Ground-state energy of soft matter in the plane with the double-Gaussian potential exp(−0.6r²) − 0.5 exp(−1.2r²)

Identical classical particles lie in the plane at mean density 1, with the pair energy v(r) = exp(−0.6r²) − 0.5 exp(−1.2r²). They may coincide. Bound e₀, the infimum of the energy per particle e over all periodic configurations, with any cell and any number of particles in it.

Bounds are rounded outwards (lower ones down, upper ones up). Unless stated otherwise, gaps come from the printed bounds, and shares of the gap are rounded so that they add up.

Poisson summation gives, for any smooth and rapidly falling radial h,
e = [ĥ(0) − h(0)]/2 + ½ Σ n (v − h)(r) + ½ Σ m ĥ(k),
where n is the mean number of partners at distance r, m ≥ 0 is the Bragg intensity at |k| > 0 (1 for each reciprocal vector of a lattice), and transforms use exp(−2πik·x). The first term is Cohn and Kumar's bound if h ≤ v and ĥ ≥ 0. Numerically v̂(0) = 3.927, and v̂ dips to −0.082 at k = 0.51, so h = v isn't allowed. The triangular crystal has its first Bragg shell at 1.075, and putting that at the dip would take (1.075/0.51)² = 4.4 particles per site.

The best trial crystal from a wider scan, and four of its rivals, with each pair on a site costing v(0) = 0.5. Both v and e use the unrounded r, and e covers all shells, with the tail bounded.
crystal | per site | first three r (n) on other sites | v(r) | e, at most
triangular | 5 | 2.403 (30), 4.162 (30), 4.806 (30) | 0.0308, 3.07×10⁻⁵, 9.60×10⁻⁷ | 1.46265
triangular | 4 | 2.149 (24), 3.722 (24), 4.298 (24) | 0.0606, 0.000245, 1.53×10⁻⁵ | 1.4807
square | 4 | 2 (16), 2.828 (16), 4 (16) | 0.0866, 0.00820, 6.77×10⁻⁵ | 1.5091
square | 5 | 2.236 (20), 3.162 (20), 4.472 (20) | 0.0485, 0.00248, 6.14×10⁻⁶ | 1.5104
triangular | 6 | 2.632 (36), 4.559 (36), 5.264 (36) | 0.0155, 3.84×10⁻⁶, 6.0×10⁻⁸ | 1.5297

A certificate of degree 3. With x = 0.2πr² and y = πk²/0.2, the transform takes x, x², x³ times e⁻ˣ to 1 − y, 2 − 4y + y², 6 − 18y + 9y² − y³ times 0.2^(−1) e⁻ʸ. So
h = (0.4999 + 0.1442x + 0.05695x² − 0.01289x³) e⁻ˣ has
ĥ = 0.2^(−1) (0.68066 − 0.13998y − 0.05906y² + 0.01289y³) e⁻ʸ.
Interval arithmetic proves h ≤ v and ĥ ≥ 0. It's nearly tight at r = 0 (v = 0.5000, h = 0.4999), r = 2.35 (v = 0.03573, h = 0.03571) and k = 0.5 (ĥ = 7.8×10⁻⁵). With ĥ(0) = 3.4033 it gives e₀ ≥ 1.451.

Higher degrees, verified in the same way, with the best of five widths. Gaps are relative to the correlation energy, 0.5009, by which the upper bound undercuts the 1.9635 of uncorrelated particles. The shells (uncertified) are the first with a weight over 0.001 in the relaxed optimum, the cheapest n, m ≥ 0 that obey Poisson's formula to that degree. No configuration need have them.
degree | x/πr² | r (n) | k (m) | lower bound | gap | seconds (for that width)
3 | 0.2 | 0 (3.68), 2.347 (29.4) | 0.501 (6.29) | 1.4523 | 2.1% | 0.04
7 | 0.2 | 0 (3.7), 2.332 (28.3), 4.168 (44.3) | 0.496 (6.03), 0.888 (9.53) | 1.45807 | 0.91% | 0.06
15 | 0.2 | 0 (3.7), 2.33 (28.2), 4.039 (28.7) | 0.496 (6), 0.859 (6.11) | 1.45866 | 0.80% | 0.1
27 | 0.4 | 0 (3.7), 2.33 (28.2), 4.035 (28.2) | 0.496 (6), 0.858 (6) | 1.45867 | 0.79% | 0.2
Degree 41 gave no better verified bound. So 1.45867 ≤ e₀ ≤ 1.46265.

The gap, from unrounded values, shell by shell in the best trial state:
shell | n or m | share of gap
r = 0 | 4 | under 0.1%
r = 2.403 | 30 | 36.0%
r = 4.162 | 30 | 1.0%
k = 0.481 | 6 | 58.8%
k = 0.832 | 6 | 2.7%
k = 0.961 | 6 | 0.6%
Farther shells supply 0.9%.

The last h also proves e₀ ≥ 1.70867ρ − 0.25 at every density ρ. If no two particles are closer than r₀, h ≤ v is only needed beyond it, and degree 41 gives e ≥ 1.45970 for r₀ = 0.05 and e ≥ 1.46278 for r₀ = 0.1. So no configuration that keeps all particles 0.1 apart can reach e₀.